Closing an energy window from both sides: the valence electrons of GaC⁻ at 2.55 Å

GaC⁻, with its nuclei 2.55 Å apart along z. We keep 8 electrons in 8 localized ROHF/def2-SVP orbitals of the triplet, and freeze the other 30. Filled in the mean field: 1 = s(C), 2 = s(Ga), 3 = πx(Ga–C). Half filled: 4 = σ(Ga–C), 5 = py(C). Empty: 6 = py(Ga), 7 = πx*(Ga–C), 8 = σ*(Ga–C).

H = Σ h_pq E_pq + ½ Σ (pq|rs)(E_pq E_rs − δ_qr E_ps), where E_pq = a_p†a_q + b_p†b_q, and a and b annihilate up and down electrons. Our bounds are for this finite model, defined by these rounded integrals, with h_pq = h_qp, (pq|rs) = (qp|rs) = (rs|pq) and all others zero. Repulsion integrals under 12 were replaced by their mean field. All energies are in millihartree.
h11 = −2847, h22 = −1846, h33 = −1850, h44 = −2420, h55 = −2472, h66 = −1562, h77 = −2145, h88 = −1792, h12 = −53, h14 = −66, h18 = 231, h24 = −205, h28 = −176, h37 = 475, h48 = 262, h56 = 107
(11|11) = 539, (11|22) = 194, (11|33) = 306, (11|44) = 486, (11|55) = 515, (11|66) = 202, (11|77) = 418, (11|88) = 302, (22|22) = 356, (22|33) = 244, (22|44) = 208, (22|55) = 186, (22|66) = 315, (22|77) = 238, (22|88) = 301, (33|33) = 264, (33|44) = 286, (33|55) = 288, (33|66) = 230, (33|77) = 294, (33|88) = 262, (44|44) = 478, (44|55) = 452, (44|66) = 208, (44|77) = 377, (44|88) = 299, (55|55) = 531, (55|66) = 199, (55|77) = 390, (55|88) = 284, (66|66) = 313, (66|77) = 228, (66|88) = 274, (77|77) = 377, (77|88) = 287, (88|88) = 323
(13|13) = 40, (14|14) = 100, (15|15) = 105, (17|17) = 69, (18|18) = 34, (23|23) = 33, (24|24) = 19, (26|26) = 67, (27|27) = 28, (28|28) = 50, (34|34) = 12, (37|37) = 106, (38|38) = 14, (45|45) = 25, (47|47) = 18, (48|48) = 59, (56|56) = 15, (57|57) = 18, (68|68) = 18, (78|78) = 15
(11|18) = −74, (11|24) = 53, (11|28) = 31, (11|37) = −158, (11|48) = −110, (11|56) = −57, (22|14) = 36, (22|24) = −18, (22|37) = 56, (22|48) = 43, (22|56) = 17, (33|14) = 17, (33|18) = −21, (33|24) = 16, (33|28) = 24, (33|37) = −32, (33|48) = −19, (44|14) = −21, (44|18) = −50, (44|24) = 49, (44|28) = 27, (44|37) = −123, (44|48) = −98, (44|56) = −45, (55|14) = −14, (55|18) = −68, (55|24) = 48, (55|28) = 29, (55|37) = −143, (55|48) = −99, (55|56) = −61, (66|14) = 30, (66|28) = 16, (66|37) = 36, (66|48) = 28, (66|56) = 15, (77|18) = −46, (77|24) = 27, (77|28) = 21, (77|37) = −94, (77|48) = −59, (77|56) = −33, (88|14) = 48, (88|18) = −21, (88|24) = 12, (88|28) = 23
(12|14) = 14, (13|17) = −51, (13|78) = 15, (14|18) = −28, (14|37) = 21, (14|48) = 12, (14|56) = 12, (15|16) = −17, (15|58) = −18, (15|68) = 12, (17|78) = −17, (18|37) = 36, (18|48) = 32, (18|56) = 13, (23|27) = 29, (24|28) = 23, (24|37) = −27, (24|48) = −18, (26|68) = 12, (35|57) = −13, (37|48) = 62, (37|56) = 31, (48|56) = 23

We want a narrow window on the energy E of the lowest triplet. Is the lower bound or the trial state more at fault? The variational 2-RDM (two-electron reduced density matrix) lower bound, or bootstrap, is a semidefinite program. Its unknowns are the one- and two-body moments (expectation values), and it minimizes ⟨H⟩ under conditions that the true state meets. The moments that it finds, the minimizer, need not be those of any state. They can be taken real, and averaged over spin rotations and the changes of orbitals' signs that leave H unchanged. For an open shell, averaging over rotations makes the program smaller but the bound weaker. We start with the sum rules ⟨N⟩ = 8, ⟨E_pq N⟩ = 8⟨E_pq⟩ and ⟨S²⟩ = 2, and with ⟨O†O⟩ ≥ 0 for every O that removes two electrons (the P condition), adds two (Q) or moves one (G). At each step we try further conditions, going on to larger ones, up to a limit, if none gains much. We shortlist them by their results, and from that list keep the cheapest that gains at least half as much as the best. We then try some larger trial states, and take the smallest that would gain more than that condition did. As if full CI were out of reach, we allow at most 1999 coefficients.

For orbital 1, say, α1 = a1†a1, β1 = b1†b1, α1′ = 1 − α1, n1 = E11, m1 = 2 − n1, q1 = n1 − 1, S1 is its spin, and z1 and s1 project on zero and single occupation. A configuration lists the number of electrons in each orbital. The upper bound comes from a cheap configuration-interaction (CI) trial state, here CI in the configurations 22111100, 22011110, 22112000, 22001111, 22101101, 02111120, 12011111 and 20111102, at −9934.757. Its main configurations, with their weights rounded down, are 22111100 55.3%, 22112000 24.8%, 22011110 18.3%, 22001111 0.80%, 12011111 0.29%, 20111102 0.16%. We start from the minimizer's likeliest configuration, and add others, now and later, in order of their gains in perturbation theory. Numbers are computed in floating point unless they are called proved. Proved bounds are rounded outwards. Unproved energies and gains can be off by 1 in their last digit, as we round them so that they add up. Working uses the printed numbers, an expectation value given without working uses the unrounded moments, and a 0 may be a small number rounded.

Step 1. P, Q and G give −10022.657, which leaves a gap of 87.900. We show a few of the moments, rounded, in units of 10⁻⁴. We mostly pick ones that differ a lot from the trial state's, or that a test below depends on.
moment | meaning | trial state | minimizer
q3 | excess electrons in πx(Ga–C) | −1949 | 8
z1 | s(C) empty | 7 | 337
z2 | s(Ga) empty | 17 | 467
S1·S6 | spin correlation of s(C) and py(Ga) | −8 | −185
S2·S6 | spin correlation of s(Ga) and py(Ga) | 0 | 128
S3·S5 | spin correlation of πx(Ga–C) and py(C) | 1141 | 30
E84 | an electron from σ(Ga–C) to σ*(Ga–C) | 314 | 1901
Against the trial state, the minimizer changes the terms of H that move no electrons by +101.57. Among the others, it saves most on moving an electron from σ(Ga–C) to σ*(Ga–C) (−30.88), then two electrons from πx(Ga–C) and σ(Ga–C) to πx*(Ga–C) and σ*(Ga–C) (−18.48), then an electron from πx(Ga–C) to πx*(Ga–C) (−13.82).

Erdahl's T1 condition is ⟨O†O + OO†⟩ ≥ 0 for any sum O of products of three annihilators. The three-body terms cancel. T2 is like T1, but for products of a creator followed by two annihilators. The negative eigenvalues of the whole T1 matrix, over spin orbitals, add up to −23160 in those units, with most weight on products of the orbitals 267 (5%), 248 (4%), 158 (4%) and 268 (3%). Those of T2 add up to −73891, led by 5†27 (2%), 2†24 (2%), 1†18 (2%) and 2†18 (1%).

To find the numbered tests, we scan thousands of simple inequalities at the minimizer, and pick a few that it breaks, favouring short ones with a large estimated gain.

(1) The spin of py(Ga) can couple to s(Ga) only while that holds one electron, and S2·S6 is −¾ in a singlet and ¼ in a triplet. So S2·S6 ≤ ¼ s2.
⟨¼ s2 − S2·S6⟩ = ¼(83) − 128 ≈ −107, which is impossible. The trial state gives 0.

(2) The spin of s(C) can't pair fully with py(Ga) and σ*(Ga–C) at once. They have spin j ≤ 1, and its product with a spin ½ is at least −(j + 1)/2. So S1·(S6 + S8) ≥ −s1.
⟨s1 + S1·S6 + S1·S8⟩ = 95 + (−185) + (−85) = −175, which is impossible. The trial state gives 6.4.

Braces limit O to some orbitals. Three sets in braces give the orbitals for each of O's three factors. Doublet or quartet limits O to that spin. We can ask that a few orbitals have a positive reduced density matrix, with only the electron numbers and spins that the other orbitals can complete. Its higher moments are new unknowns, shared with any other condition on those orbitals.
A condition's cost is its number of Lagrange multipliers: one for an equation or inequality, and r(r + 1)/2 for each spin block with r rows, which makes 6304 for P, Q and G. Its least eigenvalue is that of its matrix at the current minimizer, in the moments' units, with a row for each distinct product of operators. Its gain is the rise in the bound when we add it and solve again. A density matrix has a row for each allowed state. Higher moments are chosen to make the least eigenvalue as large as possible, even where kept conditions share them.
To search for good orbitals for a type of condition, we estimate the gains of many choices, solve with up to three of the most promising, and list the best. Other candidates may just take the orbitals of a numbered test. In all we solve with 9 conditions, and list 7.
condition | cost | least eigenvalue | gain
(2) alone | 1 | – | 0.453
(1) for every choice of orbitals | 56 | – | 0.952
density matrix of {1,4,8} | 105 | −15 | 3.956
density matrix of {1,6,8} | 105 | −7.7 | 0.798
T1 on {1,2,4,8} | 220 | −291 | 3.608
density matrices of {1,4,8}, {1,5,8}, {2,3,7} and {2,6,8} | 420 | −21 | 9.973
quartet T2 on {1,2,8}†{1,4,5,6,8}{2,4,5,6,8} | 1035 | −171 | 3.388
We keep the density matrices of {1,4,8}, {1,5,8}, {2,3,7} and {2,6,8}, and the gap falls to 77.927.

We can also lower the upper bound. The trial state has 28 coefficients, one for each spin-adapted configuration, and we try some with more.
trial state | coefficients | fall in energy
the same CI with 22010210, 22012010, 20211110, 22102001, 20112200, 22002011, 21111101 and 02112020 added | 46 | 17.400
CI with at most two singly occupied orbitals | 560 | −13.554
CISD (up to two electrons moved from 22111100) | 667 | 22.709
CI with at most four singly occupied orbitals | 1820 | 35.069
We move to the same CI with 22010210, 22012010, 20211110, 22102001, 20112200, 22002011, 21111101 and 02112020 added, at −9952.157, and the gap falls to 60.527.

Step 2. The unit is now 10⁻³.
moment | meaning | trial state | minimizer
q3 | excess electrons in πx(Ga–C) | −274 | −55
z2 | s(Ga) empty | 5 | 37
S3·S6 | spin correlation of πx(Ga–C) and py(Ga) | −116 | −6
E73 | an electron from πx(Ga–C) to πx*(Ga–C) | −418 | −335
E45E64 | electrons from py(C) to σ(Ga–C) and from σ(Ga–C) to py(Ga) | −151 | −311

The negative eigenvalues of T1 add up to −1774, led by 267 (6%), 456 (5%), 278 (4%) and 345 (3%). Those of T2 add up to −5595, led by 5†27 (2%), 4†35 (2%), 2†24 (2%) and 7†37 (2%).

(3) This tests the amplitude for moving an electron from py(C) to py(Ga) with the T1 operators u = b4a5a6, v = a4b5a6 and w = a4a5b5, writing (u,v) for ⟨u†v + vu†⟩.
(u,u) = ⟨β4α5α6 + β4′α5′α6′⟩ = ⟨1 − β4 − α5 − α6 + β4α5 + β4α6 + α5α6⟩ = 1000 − 539 − 559 − 285 + 244 + 176 + 2 = 39
(v,v) = ⟨α4β5α6 + α4′β5′α6′⟩ = ⟨1 − α4 − β5 − α6 + α4β5 + α4α6 + β5α6⟩ = 1000 − 539 − 559 − 285 + 244 + 109 + 237 = 207
(w,w) = ⟨α4α5β5 + α4′α5′β5′⟩ = ⟨1 − α4 − α5 − β5 + α4α5 + α4β5 + α5β5⟩ = 1000 − 539 − 559 − 559 + 355 + 244 + 185 = 127
(u,v) = ⟨−a4†b5†b4a5⟩ = 111
(u,w) = ⟨−a6†b4†b5a4⟩ = 0
(v,w) = ⟨a6†a5 − a6†a5α4 − a6†a5β5⟩ = 253 − 156 − 204 = −107
For O = 3u − 2v − w, (O,O) = 9(39) + 4(207) + 127 − 12(111) − 6(0) + 4(−107) = −454, which is impossible. The trial state gives 124.

(4) This tests the amplitude for moving two electrons from σ(Ga–C) and py(C) to s(Ga) and py(Ga) with the T2 operators u = b2†a2a6, v = b2†a4a5 and w = b2†a4a6.
(u,u) = ⟨α2β2′α6 + α2′β2α6′⟩ = ⟨α2′ − α2′β2′ − α2′α6 + β2′α6⟩ = 2
(v,v) = ⟨β2′α4α5 + β2α4′α5′⟩ = ⟨1 − β2′ − α4 − α5 + β2′α4 + β2′α5 + α4α5⟩ = 257
(w,w) = ⟨β2′α4α6 + β2α4′α6′⟩ = ⟨1 − β2′ − α4 − α6 + β2′α4 + β2′α6 + α4α6⟩ = 298
(u,v) = ⟨a2†a6†a5a4⟩ = −36
(u,w) = ⟨−a4†a2 + a4†a2β2′ + a4†a2α6⟩ = −16
(v,w) = ⟨−a6†a5 + a6†a5β2′ + a6†a5α4⟩ = −102
For O = 13u + 2v + w, (O,O) = 169(2) + 4(257) + 298 + 52(−36) + 26(−16) + 4(−102) = −1032, which is impossible. The trial state gives 579. Mixing in 1032/1611 ≈ 64% of the trial state would repair it, so alone it can close at most that much of the gap.

T2′ extends T2 by letting each of its two squares add its own single annihilators, on any of the same orbitals, to O.
We solve with 18 conditions, and list 9. From a long list like this one we also drop some at random, but never the best of all.
condition | cost | least eigenvalue | gain
(4) alone | 1 | – | 0.163
T1 on {4,5,6} | 37 | −45 | 0.733
density matrix of {4,5,6} | 105 | −4.4 | 1.233
density matrix of {1,4,8} | 105 | 0 | 0.000
density matrices of {1,2,4}, {2,3,4}, {2,4,8} and {4,5,6} | 420 | −4.4 | 2.569
density matrix of {2,4,5,6} | 943 | −1.2 | 4.282
T1 on {1,2,4,5,6,8} | 2695 | −55 | 7.195
quartet T2 on {1,2,5,6,7}†{1,5,6,7,8}{2,5,6,7,8} | 2850 | −9.9 | 0.456
T2′ on {3,5,6,7} | 2928 | −54 | 3.576
The last addition has cut the gain of the density matrix of {1,4,8} from 3.956 to 0.000. We keep the density matrix of {2,4,5,6}, and the gap falls to 56.245.

trial state | coefficients | fall in energy
the same CI with 20111120 and 12012011 added | 52 | 2.970
CI with a fixed number of electrons in each group of orbitals (2 in {1,8}, 3 in {2,4}, 1 in {3,7}, 2 in {5,6}) | 100 | −8.194
CISD (up to two electrons moved from 22111100) | 667 | 5.309
CISDT (up to three electrons moved from 22111100) | 1675 | 20.915
We move to CISD (up to two electrons moved from 22111100), at −9957.466, and the gap falls to 50.936.

Step 3.
moment | meaning | trial state | minimizer
q3 | excess electrons in πx(Ga–C) | −266 | −46
z1 | s(C) empty | 2 | 25
S1·S7 | spin correlation of s(C) and πx*(Ga–C) | 1 | 8
S3·S6 | spin correlation of πx(Ga–C) and py(Ga) | −131 | 0
E84 | an electron from σ(Ga–C) to σ*(Ga–C) | 86 | 172
Against the trial state, the minimizer changes the terms of H that move no electrons by +68.60. Among the others, it saves most on moving an electron from σ(Ga–C) to σ*(Ga–C) (−19.62), then two electrons from πx(Ga–C) and σ(Ga–C) to πx*(Ga–C) and σ*(Ga–C) (−17.00), then a pair from πx(Ga–C) to πx*(Ga–C) (−13.45).

The negative eigenvalues of T1 add up to −1542, led by 278 (5%), 267 (5%), 158 (4%) and 248 (4%). Those of T2 add up to −4834, led by 5†27 (2%), 7†37 (2%), 4†35 (2%) and 3†28 (2%).

(5) W = S1·S6 − 3 S1·S7 vanishes unless s(C) has an unpaired electron. If only orbital 6 has one too, W ≥ −¾, and if only 7 has, W ≥ −¾. If both have, W is −½ in the quartet and ½ ± ½√13 in the doublets. So, rounding down, W ≥ −(11/8) s1.
⟨(11/8) s1 + S1·S6 − 3 S1·S7⟩ = (11/8)(21) + (−19) − 3(8) ≈ −14.1, which is impossible. The trial state gives 5.7. So alone it can close at most 14.1/19.8 ≈ 71% of the gap.

(6) The spin of πx*(Ga–C) can couple to s(C) only while that holds one electron. So S1·S7 ≤ ¼ s1.
⟨¼ s1 − S1·S7⟩ = ¼(21) − 8 = −2.75, which is impossible. The trial state gives 1. So alone it can close at most 2.75/3.75 ≈ 73% of the gap.

We solve with 13 conditions, and list 9.
condition | cost | least eigenvalue | gain
(5) alone | 1 | – | 0.079
(6) alone | 1 | – | 0.055
density matrix of {1,7} | 15 | −1.5 | 0.055
(5) for every choice of orbitals | 336 | – | 0.079
T1 on {2,3,4,7,8} | 875 | −33 | 1.819
density matrix of {3,5,6,7} | 943 | −1.2 | 4.797
quartet T2 on {1,3,4,6,7}†{1,5,6,7}{3,5,6,7} | 1275 | −23 | 0.735
T1 on {1,2,8}{1,2,4,8}{4,5,6,8} | 1312 | −20 | 3.091
T1 on {1,2,4,5,6,8} | 2695 | −24 | 4.608
We keep the density matrix of {3,5,6,7}, and the gap falls to 46.139.

trial state | coefficients | fall in energy
the same CI with 22002011, 12012011 and 22000211 added | 672 | 6.315
the same CI with 22002011, 12012011, 22000211, 12001112, 20011112, 02012210, 20212010 and 02011112 added | 683 | 9.327
multireference CISD (up to two electrons moved from 22111100 or 22011110) | 871 | 11.474
multireference CISD (up to two electrons moved from 22111100, 22011110 or 22112000) | 935 | 14.966
We move to the same CI with 22002011, 12012011 and 22000211 added, at −9963.781, and the gap falls to 39.824.

Step 4. The unit is now 10⁻⁴.
moment | meaning | trial state | minimizer
n6 | electrons in py(Ga) | 7672 | 6355
q3 | excess electrons in πx(Ga–C) | −2933 | −1393
m1n8 | holes in s(C) times electrons in σ*(Ga–C) | 115 | 907
E84 | an electron from σ(Ga–C) to σ*(Ga–C) | 1247 | 1683
E84E56 | electrons from σ(Ga–C) to σ*(Ga–C) and from py(Ga) to py(C) | 1698 | 2694

The negative eigenvalues of T1 add up to −8966, led by 158 (9%), 258 (6%), 248 (5%) and 148 (5%). Those of T2 add up to −32713, led by 6†18 (2%), 2†18 (2%), 1†16 (2%) and 1†15 (2%).

(7) This tests the amplitude for moving two electrons from σ(Ga–C) and py(Ga) to py(C) and σ*(Ga–C) with the T1 operators u = b1a5a8, v = b1a4a6 and w = a1b1a6.
(u,u) = ⟨β1α5α8 + β1′α5′α8′⟩ = ⟨β1′ − β1′α5 − β1′α8 + α5α8⟩ = 336 − 245 − 210 + 330 = 211
(v,v) = ⟨β1α4α6 + β1′α4′α6′⟩ = ⟨β1′ − β1′α4 − β1′α6 + α4α6⟩ = 336 − 186 − 140 + 1206 = 1216
(w,w) = ⟨α1β1α6 + α1′β1′α6′⟩ = ⟨α6 + α1′β1′ − α1′α6 − β1′α6⟩ = 3177 + 233 − 229 − 140 = 3041
(u,v) = ⟨a5†a8†a6a4⟩ = −574
(u,w) = ⟨−a5†a8†a6a1⟩ = 369
(v,w) = ⟨a4†a1β1′ − a4†a1α6⟩ = 4 − 7 = −3
For O = 7u + 3v − w, (O,O) = 49(211) + 9(1216) + 3041 + 42(−574) − 14(369) − 6(−3) = −4932, which is impossible. The trial state gives 5294. So alone it can close at most 4932/10226 ≈ 48% of the gap.

We solve with 7 conditions, and list 6.
condition | cost | least eigenvalue | gain
(7) alone | 1 | – | 0.230
density matrices of {1,2,5}, {1,2,7}, {1,2,8} and {2,4,8} | 420 | −11 | 1.273
density matrix of {1,2,4,8} | 943 | −4.4 | 4.430
T1 on {1,2,4,5,6,8} | 2695 | −233 | 3.805
T1 on {1,2,3,4,7,8} | 2695 | −229 | 3.809
quartet T2 on {1,2,4,5,6,8} | 4095 | −184 | 3.181
We keep the density matrix of {1,2,4,8}, and the gap falls to 35.394.

trial state | coefficients | fall in energy
the same CI with 12001112, 20212010 and 02011112 added | 679 | 1.960
multireference CISD (up to two electrons moved from 22111100 or 22011110) | 871 | 5.159
multireference CISD (up to two electrons moved from 22111100, 22011110 or 22112000) | 935 | 8.651
CI with at most four singly occupied orbitals | 1820 | 6.045
We move to multireference CISD (up to two electrons moved from 22111100 or 22011110), at −9968.940, and the gap falls to 30.235.

We stop here, at our limit of four steps.

These four additions cost 3249. Leaving out each addition in turn would lose 3.790, 3.461, 4.384 and 4.430. For comparison, with the last trial state, P, Q and G would leave 34.172 with all of T1 at a cost of 15792, or 11.532 with all of T2′ at a cost of 164856.

For the member of the multiplet with Sz = S, which S₊ annihilates, instead of the average over rotations, P, Q and G alone would cost 18200 and leave an energy gap of 30.930.

For the conditions that we kept, the Lagrange multipliers write H as a constant plus terms with nonnegative expectation values (a sum-of-squares certificate, too long to print). Rounding them and the trial state, checking in exact arithmetic and rounding the result outwards proves −9999.176 ≤ E ≤ −9968.940.
Evaluating the certificate in the trial state shows where the remaining gap is, rounded so as to add up: 0.975 in P, 7.400 in Q, 14.580 in G, 2.009 in the density matrices of {1,4,8}, {1,5,8}, {2,3,7} and {2,6,8}, 1.346 in the density matrix of {2,4,5,6}, 1.622 in the density matrix of {3,5,6,7} and 2.303 in the density matrix of {1,2,4,8}. Full CI, which is affordable here, gives −9974.379, so 5.439 of the gap is the trial state's own error.